Torsional levels of (chloromethyl)cyclopropane

Let φ be the Cl–C–C–H dihedral angle of (chloromethyl)cyclopropane (SMILES ClCC1CC1). In cm⁻¹, on 2π-periodic functions,

H = −(d/dφ)F(d/dφ) + V, F = 1.04 − 0.08 cos φ + 0.06 cos 2φ,
V = 803 − 50 cos φ + 211 cos 2φ + 682 cos 3φ − 35 cos 4φ + 10 cos 5φ.

V was fitted to MP2/def2-TZVP energies along a relaxed scan (rms error under 0.5 cm⁻¹ before rounding), and F to the inverse reduced moment of inertia; the rounded numbers define H. Let E₀ < E₁ < … be the levels whose states are even in φ. Bound the ground level E₀ and the spacings above it, and find what they prove about the shape of (chloromethyl)cyclopropane. All claims are about this model, not about experiment.

Bounds, including derived ones, the tabulated min U and any figure marked "at least" or "at most", are rounded outwards (lower ones down, upper ones up). Percentages come from the printed numbers.

Between 0° and 180°, V peaks at 0° (1621.0) and 125° (1444.4). The well at 64° has V = 0.115 and V″ = 6224.11, so its harmonic quantum is √(2·0.968117·6224.11) = 109.779 and its harmonic ground level 55.005. The well at 180° has V = 337.000 and V″ = 6054.00, so its harmonic quantum is √(2·1.18000·6054.00) = 119.530 and its harmonic ground level 396.765.

For any S(φ), Barta's inequality with exp S gives E₀ ≥ min U, where U = V − (FS′)′ − FS′². A cosine series S makes U a polynomial in cos φ, whose minimum is checked by Sturm's theorem.

S = 18.9 cos φ − 10.5 cos 2φ gives U ≈ 377.4 + 407.5 cos φ + 334.2 cos 2φ + 269.4 cos 3φ + 213.0 cos 4φ − 10.7 cos 5φ + 6.6 cos 6φ, with the minima 32.7 at 63° and 43.6 at 142°.

S = 5.821 cos φ − 4.9795 cos 2φ − 4.655 cos 3φ gives a U with the minima 53.726 at 59°, 53.734 at 70° and 356 at 180°.

S = 17.025 cos φ − 12.356 cos 2φ − 1.667 cos 3φ − 0.8802 cos 4φ gives a U with the minima 54.037 at 58°, 54.041 at 69° and 54.206 at 150°.

cosines in S | best min U found | distance to the upper bound 54.584891, relative to the zero-point energy 54.5 | time
1 | 0.1 | 100% | 60 ms
2 | 32.7 | 40% | 100 ms
3 | 53.72 | 1.6% | 200 ms
4 | 54.03 | 1.0% | 200 ms
6 | 54.555 | 0.055% | 400 ms
8 | 54.5826 | 0.0042% | 800 ms
12 | 54.584828 | 0.00012% | 1.2 s

Excited levels need another argument. Keep cos mφ for m ≤ M. Within the omitted waves H ≥ 0.96m², and only the first 5 of them couple back, so a finite matrix bounds every level from below. That floor passes E₄ only from m ≈ √(395.8/0.96) = 20.3. The upper ends are Ritz values, and the results after this table use M = 48. Rows that would repeat the one above are left out.

M | E₀ | E₄ | time
6 | [−152, 116] | [116, 1080] | 8 ms
12 | [−51, 61] | [245, 615] | 10 ms
18 | [52.4, 55.0] | [306, 414] | 20 ms
24 | [54.573, 54.592] | [371, 396] | 20 ms
30 | [54.584857, 54.584925] | [395.820432, 395.820443] | 30 ms
36 | [54.584890, 54.584891] | [395.820438, 395.820439] | 30 ms

In this table Barta's bound with 4 cosines is passed at M = 24. The lowest harmonic level, 55.005, is too high by at least 0.41.

With E₁ in [162.4843, 162.4844], the spacing E₁ − E₀ is 107.89 to 107.90. The same truncation works in the other sector, where the bounds are subtracted before rounding. Among sin mφ, the lowest level is at most 4×10⁻⁹ above E₀. E₀ is about 1389.8 below the lowest peak, at 125°.

Which levels belong to the well at 180°? A Ritz vector's residual, over the certified distance to the neighbouring levels, bounds the error in any probability (Davis–Kahan), here by 4×10⁻⁵. The weights from 125° to 180°, with its symmetric images, are:

level | energy | weight
E₀ | [54.584890, 54.584891] | ≤ 0.001
E₁ | [162.4843, 162.4844] | ≤ 0.001
E₂ | [268.4518, 268.4519] | ≤ 0.001
E₃ | [372.4153, 372.4154] | ≤ 0.001
E₄ | [395.820438, 395.820439] | ≥ 0.999

So E₄ is the first of these levels to lie mostly in that range, and it is below the well's rim, 1444.4. That conformer of (chloromethyl)cyclopropane is 341.23 to 341.24 cm⁻¹ above the ground level. Against the well at 64°, the minima alone would say 336.89, and the harmonic levels 341.76.

Gaps and ratios use the printed bounds unless stated. Intermediate decimals and uncertified values are each rounded from full precision, but the harmonic levels and the differences between wells use the printed ones.